Two-sided bounds for a Dirac particle in the sech well

In the continuum in three dimensions (ħ = c = 1, unit mass), the radial Dirac equations are G′ + κG/r = (1 + E − V)F and F′ − κF/r = (1 − E + V)G, with V = −1.2 sech(0.1r). Bound the lowest level above −1 for κ = −1 (1s1/2), κ = −2 (2p3/2) and κ = 1 (2p1/2). Errors are relative to the binding energy 1 − E.

Bounds are rounded outwards (lower ones down, upper ones up). Errors come from the printed numbers.

Eliminating F shows that Q = ∫[(G′ + κG/r)²/(1 + E − V) + (1 − E + V)G²] dr vanishes on an eigenfunction. Its denominator is positive for E > −1, as V ≤ 0. Completing the square with any guess y(r) for −F/G gives Q ≥ ∫(1 + y²)(L − E)G² dr, where L = V + (1 − y² + y′ − 2κy/r)/(1 + y²). So E ≥ inf L. Since Q falls as E rises, any G with Q < 0 at a trial energy under 1 puts a level below it (Talman's minimax). Averages are taken in G². From a simple start, and with coefficients from convex optimization, each step adds the term that does best and can be rounded and proved in interval arithmetic, with near ties going to the shorter formula. A few of the others, picked by rank, are compared with it, using unrounded and uncertified optima. The tables give L at a few radii, the lower bound's error, and the time to round and prove it. Errors are measured from the middle of a validated node count's interval.

Take κ = −1 (1s1/2).
1. With y = 0.16, L = V + (0.9744 + 0.32/r)/1.0256 ≥ −0.094, tightest at r ≈ 3.0.
2. Adding r/√(100 + r²) removes 90% of the error. That gain would be 94% as large with e^(−0.1r) and 41% with r/(25 + r²). The constant drops out. With y = 0.53r/√(100 + r²), y′ + 2y/r = 1.06(150 + r²)/(100 + r²)^(3/2) and L ≥ −0.0493, tightest at r ≈ 3.7.
3. Adding r/(100 + r²) removes 93% of the error. That gain would be 72% as large with r/√(25 + r²) and under 1% with a constant. With y = 0.98r/√(100 + r²) − 4.62r/(100 + r²), y′ + 2y/r = 1.96(150 + r²)/(100 + r²)^(3/2) − 4.62(300 + r²)/(100 + r²)² and L ≥ −0.04465, tightest at r ≈ 4.6.
4. Adding r/(25 + r²) removes 69% of the error. That gain would be 93% as large with r/√(25 + r²) and 51% with e^(−0.1r). With y = 1.045r/√(100 + r²) − 5.44r/(100 + r²) + 0.0452r/(25 + r²), y′ + 2y/r = 2.09(150 + r²)/(100 + r²)^(3/2) − 5.44(300 + r²)/(100 + r²)² + 0.0452(75 + r²)/(25 + r²)² and L ≥ −0.0444, tightest at r ≈ 2.3 and 5.0.
A node count gives −0.0442897 < E < −0.0442896.
step | L(0.7) | L(2) | L(3.4) | L(5.1) | L(8) | error | time
1 | 0.199 | −0.070 | −0.092 | −0.048 | 0.092 | 4.8% | 20 ms
2 | −0.0417 | −0.0455 | −0.0492 | −0.0442 | 0.0025 | 0.48% | 50 ms
3 | −0.04456 | −0.04442 | −0.04449 | −0.04457 | −0.03824 | 0.035% | 0.1 s
4 | −0.04430 | −0.04439 | −0.04437 | −0.04439 | −0.04154 | 0.011% | 0.2 s
G = r e^(−0.41r) has ⟨V⟩ ≈ −1.10825 and ⟨0.41²/(0.973 − V)⟩ ≈ 0.08095, whose sum is below −1.027, so E ≤ −0.027 (1.7%). G = r e^(−1.15√(r² + 100)) has ⟨V⟩ ≈ −1.12096317 and ⟨(1.15r/√(100 + r²))²/(0.95573 − V)⟩ ≈ 0.07668415, whose sum is below −1.04427, so E ≤ −0.04427 (0.0019%). The Schrödinger equation gives about −0.043304, rest mass included, which these bounds exclude even without the node count.

Take κ = −2 (2p3/2).
1. With y = 0.2, L = V + (0.96 + 0.8/r)/1.04 ≥ 0.004, tightest at r ≈ 4.2.
2. Adding r/(400 + r²) removes 93% of the error. That gain would be 98% as large with r/√(400 + r²). The constant drops out. With y = 20.6r/(400 + r²), y′ + 4y/r = 20.6(2000 + 3r²)/(400 + r²)² and L ≥ 0.0483, tightest at r ≈ 4.8.
3. Adding r/(100 + r²) removes 78% of the error. That gain would be 98% as large with r/√(100 + r²). With y = 25.5r/(400 + r²) − 1.355r/(100 + r²), y′ + 4y/r = 25.5(2000 + 3r²)/(400 + r²)² − 1.355(500 + 3r²)/(100 + r²)² and L ≥ 0.05099, tightest at r ≈ 0 and 5.6.
A node count gives 0.0517542 < E < 0.0517543.
step | L(2) | L(3.1) | L(4.6) | L(6.4) | L(9) | error | time
1 | 0.131 | 0.027 | 0.007 | 0.053 | 0.171 | 5.0% | 20 ms
2 | 0.0543 | 0.0512 | 0.0484 | 0.0521 | 0.0778 | 0.36% | 60 ms
3 | 0.05145 | 0.05161 | 0.05123 | 0.05133 | 0.06049 | 0.081% | 0.2 s
G = r² e^(−0.52r) has ⟨V⟩ ≈ −1.06107 and ⟨0.52²/(1.067 − V)⟩ ≈ 0.12741, whose sum is below −0.933, so E ≤ 0.067 (1.6%). G = r² e^(−1.17√(r² + 100)) has ⟨V⟩ ≈ −1.07040340 and ⟨(1.17r/√(100 + r²))²/(1.051773 − V)⟩ ≈ 0.12217604, whose sum is below −0.948227, so E ≤ 0.051773 (0.0020%).

Take κ = 1 (2p1/2).
1. With y = −1.36/r + 0.2, y′ − 2y/r = 4.08/r² − 0.4/r and L ≥ 0.002, tightest at r ≈ 0 and 4.3.
2. Adding r/√(400 + r²) removes 99% of the error. That gain would be 98% as large with r/(400 + r²). With y = −1.33/r − 0.0049 + 0.9608r/√(400 + r²), y′ − 2y/r = 3.99/r² + 0.0098/r − 1.9216(200 + r²)/(400 + r²)^(3/2) and L ≥ 0.04499, tightest at r ≈ 4.8.
3. Adding r/(20 + r) removes 63% of the error. That gain would be 86% as large with e^(−0.05r). With y = −1.336/r + 0.004 + 1.17r/√(400 + r²) − 0.2876r/(20 + r), y′ − 2y/r = 4.008/r² − 0.008/r − 2.34(200 + r²)/(400 + r²)^(3/2) + 0.5752(10 + r)/(20 + r)² and L ≥ 0.0453, tightest at r ≈ 3.0 and 6.0.
A node count gives 0.0454796 < E < 0.0454797.
step | L(1) | L(2.9) | L(4.5) | L(6.3) | L(9) | error | time
1 | 0.228 | 0.038 | 0.003 | 0.043 | 0.164 | 4.6% | 0.1 s
2 | 0.04669 | 0.04513 | 0.04501 | 0.04558 | 0.05155 | 0.051% | 0.2 s
3 | 0.04747 | 0.04531 | 0.04539 | 0.04532 | 0.04745 | 0.019% | 0.3 s
G = r² e^(−0.52r) has ⟨V⟩ ≈ −1.06107 and ⟨(3/r − 0.52)²/(1.061 − V)⟩ ≈ 0.12127, whose sum is below −0.939, so E ≤ 0.061 (1.6%). G = r² e^(−1.17√(r² + 100)) has ⟨V⟩ ≈ −1.07040340 and ⟨(3/r − 1.17r/√(100 + r²))²/(1.045499 − V)⟩ ≈ 0.11590207, whose sum is below −0.954501, so E ≤ 0.045499 (0.0020%).

Without the node counts, the best bounds above put E(−2) − E(−1) between 0.09526 and 0.09618, and E(1) − E(−2) between −0.00648 and −0.00549, which fixes the sign of this spin–orbit splitting.